Low levels of a sum of two powers, bounded by tangent power laws

In the continuum in three dimensions, H = −∇² + V(r) (ħ = 1, mass ½), with V(r) = r² + √r. A level (n,ℓ) has n radial nodes and angular momentum ℓ. Bound (0,0), (0,1), (1,0), (0,2), (1,1), (0,3), (0,4), (1,3) and (3,0), with errors relative to each level's kinetic energy.

Bounds are rounded outwards (lower ones down, upper ones up). Errors and gaps come from the printed numbers.

Here V′ = 0.5/√r + 2r is positive, and V″ = 2 − 0.25/r^(3/2). If V is a convex function of h(r), each tangent c + a h lies below V and bounds every level from below, by min–max. Concavity gives upper bounds. Any contact radius t is valid. The tables round the best t, and give the tangent's a and c, the level in the potential a h, and the bound that results. Errors are measured from the middle of the node count's intervals, in the last table.

For h = −1/r, rV″ + 2V′ = 0.75/√r + 6r is positive, so V is convex in h. Then a = 0.5t^(3/2) + 2t³ and c = 1.5√t + 3t². The Coulomb levels give E ≥ c − 0.25a²/N², with N = n + ℓ + 1. This is best where t³V′ = 0.5t^(5/2) + 2t⁴ equals 2N².
level | N | t | a | c | level of a h | lower | error
(0,0) | 1 | 0.94 | 2.117 | 4.105 | −1.120 | 2.98 | 64%
(0,1) | 2 | 1.36 | 5.824 | 7.298 | −2.120 | 5.17 | 39%
(1,0) | 2 | 1.36 | 5.824 | 7.298 | −2.120 | 5.17 | 84%
(0,2) | 3 | 1.69 | 10.752 | 10.518 | −3.211 | 7.30 | 28%
(1,1) | 3 | 1.69 | 10.752 | 10.518 | −3.211 | 7.30 | 65%
(0,3) | 4 | 1.96 | 16.43 | 13.625 | −4.218 | 9.40 | 22%
(0,4) | 5 | 2.2 | 22.928 | 16.745 | −5.257 | 11.48 | 18%
(1,3) | 5 | 2.2 | 22.928 | 16.745 | −5.257 | 11.48 | 45%
(3,0) | 4 | 1.96 | 16.43 | 13.625 | −4.218 | 9.40 | 92%

For h = r², rV″ − V′ = −0.75/√r is negative, so V is concave in h. Then a = 0.25/t^(3/2) + 1 and c = 0.75√t. The oscillator gives E ≤ c + M√a, with M = 4n + 2ℓ + 3. This is best where t³V′ = 0.5t^(5/2) + 2t⁴ equals 0.5M².
level | M | t | a | c | level of a h | upper | error
(0,0) | 3 | 1.17 | 1.19754 | 0.8112 | 3.2830 | 4.095 | 4.3%
(0,1) | 5 | 1.53 | 1.1321 | 0.9277 | 5.3200 | 6.248 | 1.8%
(1,0) | 7 | 1.83 | 1.101 | 1.015 | 7.345 | 8.36 | 3.1%
(0,2) | 7 | 1.83 | 1.1010 | 1.0146 | 7.3450 | 8.360 | 1.0%
(1,1) | 9 | 2.1 | 1.08215 | 1.0869 | 9.3624 | 10.450 | 2.0%
(0,3) | 9 | 2.1 | 1.08215 | 1.0869 | 9.3624 | 10.450 | 0.67%
(0,4) | 11 | 2.3 | 1.07167 | 1.1374 | 11.3874 | 12.525 | 0.46%
(1,3) | 13 | 2.5 | 1.06325 | 1.1859 | 13.4048 | 14.591 | 1.1%
(3,0) | 15 | 2.7 | 1.0564 | 1.232 | 15.417 | 16.65 | 1.9%

For h = √r, rV″ + V′/2 = 3r is positive, so V is convex in h. Then a = 1 + 4t^(3/2) and c = −3t². By scaling, E ≥ c + ε a^(4/5), where ε is a node-count bound for −∇² + √r.
level | ε | t | a | c | level of a h | lower | error
(0,0) | 1.8333 | 1.09 | 5.55197 | −3.5643 | 7.2242 | 3.65 | 23%
(0,1) | 2.3004 | 1.47 | 8.1291 | −6.483 | 12.298 | 5.81 | 15%
(1,0) | 2.5506 | 1.68 | 9.7101 | −8.467 | 15.719 | 7.25 | 27%
(0,2) | 2.6575 | 1.77 | 10.4193 | −9.399 | 17.328 | 7.92 | 11%
(1,1) | 2.8543 | 1.94 | 11.8084 | −11.291 | 20.571 | 9.28 | 23%
(0,3) | 2.9544 | 2 | 12.3137 | −12.000 | 22.018 | 10.01 | 8.7%
(0,4) | 3.2123 | 2.3 | 14.9525 | −15.870 | 27.963 | 12.09 | 7.2%
(1,3) | 3.3575 | 2.4 | 15.8723 | −17.280 | 30.657 | 13.37 | 17%
(3,0) | 3.4521 | 2.5 | 16.8114 | −18.750 | 33.004 | 14.25 | 29%

A validated node count gives the true levels. They are shown with the gap between the best bounds above, the uncertified kinetic energy and mean radius, and the local power 1 + rV″/V′ there:
level | E between | envelope gap | ⟨T⟩ | ⟨r⟩ | power
(0,0) | 4.0253 and 4.0254 | 27% | 1.63 | 1.08 | 1.73
(0,1) | 6.2004 and 6.2005 | 17% | 2.65 | 1.46 | 1.81
(1,0) | 8.2467 and 8.2468 | 30% | 3.66 | 1.66 | 1.84
(0,2) | 8.3227 and 8.3228 | 12% | 3.67 | 1.76 | 1.85
(1,1) | 10.3547 and 10.3548 | 25% | 4.67 | 1.92 | 1.87
(0,3) | 10.4187 and 10.4188 | 9.4% | 4.68 | 2.02 | 1.88
(0,4) | 12.4986 and 12.4987 | 7.6% | 5.69 | 2.25 | 1.90
(1,3) | 14.5192 and 14.5193 | 18% | 6.69 | 2.37 | 1.90
(3,0) | 16.502 and 16.503 | 31% | 7.69 | 2.44 | 1.91

Of the eight steps between these levels in order of energy, the envelopes prove (0,0) < (0,1), (0,1) < (1,0), (0,2) < (1,1), (0,3) < (0,4) and (0,4) < (1,3). Convexity in −1/r itself (Baumgartner–Grosse–Martin) puts (1,0) above (0,1), (1,1) above (0,2) and (1,3) above (0,4), in fact by 2.0, 2.0 and 2.0. Concavity in r² puts (1,0) below (0,2) and (1,1) below (0,3), in fact by 0.076 and 0.064.